Freezing one spin at a time: a lower bound for a C₁₄H₁₂ dianion with two hexagons in the Hubbard model

The neutral parent is C₁₄H₁₂, with the SMILES [CH2]c1cc([CH2])c2ccc(C=C)cc2c1. Its 14 carbons, numbered in that order, have one π orbital each, and the 15 bonds are 1–2–3–4–5, 6–7–8–9–10–11, 12–13–14, 2–14, 4–6, 6–13 and 9–12. The Hamiltonian is H = −t Σ hᵢⱼ + U Σ nᵢ↑nᵢ↓, where hᵢⱼ = Σσ (c†ᵢσ cⱼσ + h.c.) hops along a bond. Here t = 1 and U = 4, so energies are in units of t.

We bound E₀, the lowest energy of this finite lattice model with 16 π electrons, from below using only 14×14 matrices.

Bounds are rounded outwards (lower ones down, upper ones up), unless marked “about”. Gaps and percentages come from the printed numbers.

The Hückel levels are ±2.405, ±1.924, ±1.541, ±1.320, ±1, ±0.628 and 0 (twice), so 16 free electrons close a shell below a gap of 0.628. Minimizing the one-body part and the interaction separately gives about −9.64. From above, the best determinant found, with Sᶻ = 1, gives −0.522 and a matrix-product state of bond dimension 200 gives E₀ ≤ −2.460, a correlation energy of 1.938.

Every multiplet has a state with eight electrons of each spin. Write H = H↑ + H↓, where H↑ has the up spins' one-body terms and half of the interaction. The down electrons don't move in H↑ (a Falicov–Kimball model), so its minimum is found by freezing them on eight atoms, raising those by 2, and filling the lowest eight levels. H↓ has the same minimum. There are 3,003 patterns, and all were bounded in interval arithmetic in 0.3 s. These are the lowest eight and the highest two. A bond is cut if just one of its ends holds a frozen electron.

frozen on | equivalent patterns | bonds cut | moving electrons there | energy ≥
{2, 4, 6, 7, 9, 10, 11, 13} | 1 | 10 | 2.82 | −2.1287
{2, 4, 6, 7, 8, 9, 10, 13} | 1 | 9 | 2.79 | −2.1169
{2, 4, 6, 7, 8, 9, 11, 13} | 1 | 10 | 2.82 | −2.1102
{2, 4, 6, 7, 9, 10, 12, 13} | 1 | 9 | 2.80 | −2.1032
{2, 4, 7, 8, 9, 10, 11, 13} | 1 | 11 | 2.85 | −2.1019
{2, 4, 6, 8, 9, 10, 12, 13} | 1 | 9 | 2.80 | −2.0909
{2, 4, 6, 7, 9, 11, 12, 13} | 1 | 10 | 2.83 | −2.0817
{2, 4, 7, 8, 9, 10, 12, 13} | 1 | 10 | 2.84 | −2.0766
{1, 2, 3, 5, 7, 8, 10, 11} | 1 | 6 | 3.02 | −0.6861
{1, 3, 4, 5, 7, 8, 10, 11} | 1 | 6 | 3.00 | −0.6805

With {2, 4, 6, 7, 9, 10, 11, 13} frozen, the filled levels are −1.371, −1.055, −0.695, −0.433, −0.110, 0, 0.601 and 0.933, and the next is 2.262. Before rounding, the filled levels add up to the table's first energy, so E₀ ≥ 2×(−2.1287) = −4.2574. That closes 75% of the distance from −9.64 to the upper bound and leaves 93% of the correlation energy.

Nothing yet makes the frozen and the moving electrons share one density, as the two spins do at Sᶻ = 0 in any multiplet. Adding Σ wᵢ(nᵢ↑ − nᵢ↓) to H↑ and subtracting it from H↓ leaves H unchanged, and keeps the halves mirror images. A moving electron now pays wᵢ and a frozen one −wᵢ. The table gives densities per spin and atom for the pattern above, each rounded on its own, and tuned values of w, with w₁ = 0.

atom | frozen | moving | trial state | w
1 | 0 | 0.91 | 0.61 | 0
2 | 1 | 0.25 | 0.58 | −0.24
3 | 0 | 0.85 | 0.65 | −0.11
4 | 1 | 0.28 | 0.59 | −0.23
5 | 0 | 0.91 | 0.60 | −0.02
6 | 1 | 0.54 | 0.56 | −0.2
7 | 1 | 0.28 | 0.55 | −0.16
8 | 0 | 0.83 | 0.57 | −0.15
9 | 1 | 0.29 | 0.55 | −0.21
10 | 1 | 0.52 | 0.51 | −0.16
11 | 1 | 0.37 | 0.51 | −0.08
12 | 0 | 0.84 | 0.56 | −0.13
13 | 1 | 0.29 | 0.57 | −0.22
14 | 0 | 0.85 | 0.60 | −0.08

lowest patterns now | bonds cut | filled levels' sum ≥ | Σw over the pattern | energy ≥
{1, 4, 7, 9, 10, 11, 12, 14} | 10 | −2.6726 | −1.05 | −1.6226
{1, 2, 4, 7, 10, 11, 12, 14} | 10 | −2.6993 | −1.08 | −1.6193
{1, 3, 4, 6, 9, 10, 11, 14} | 9 | −2.6874 | −1.07 | −1.6174
{1, 4, 5, 7, 10, 11, 12, 14} | 10 | −2.4774 | −0.86 | −1.6174
{3, 6, 8, 9, 10, 11, 12, 14} | 9 | −2.7370 | −1.12 | −1.6170
{1, 3, 4, 5, 7, 9, 13, 14} | 11 | −2.6466 | −1.03 | −1.6166

So E₀ ≥ 2×(−1.6226) = −3.2452, and the gap shrinks by 56%, to 41% of the correlation energy. For other U and electron numbers N the same steps give:

U | N | a lowest pattern at w = 0 | bonds cut | E₀ ≥ | with tuned w | E₀ ≤ (determinant)
−4 | 16 | {1, 3, 5, 6, 8, 10, 12, 14} | 15 | −41.724 | −41.188 | −38.905
0.5 | 16 | {2, 4, 7, 8, 9, 10, 11, 13} | 11 | −15.669 | −15.373 | −15.291
2 | 16 | {2, 4, 6, 7, 9, 10, 11, 13} | 10 | −10.333 | −9.462 | −8.303
8 | 16 | {2, 4, 6, 7, 8, 9, 10, 13} | 9 | 5.866 | 6.847 | 10.246
16 | 16 | {2, 4, 6, 7, 8, 9, 10, 13} | 9 | 23.421 | 24.128 | 27.387
4 | 14 | {1, 2, 4, 7, 9, 11, 13} | 14 | −9.306 | −9.306 | −6.905
4 | 18 | {2, 3, 4, 6, 7, 8, 9, 12, 13} | 5 | 2.342 | 3.742 | 6.233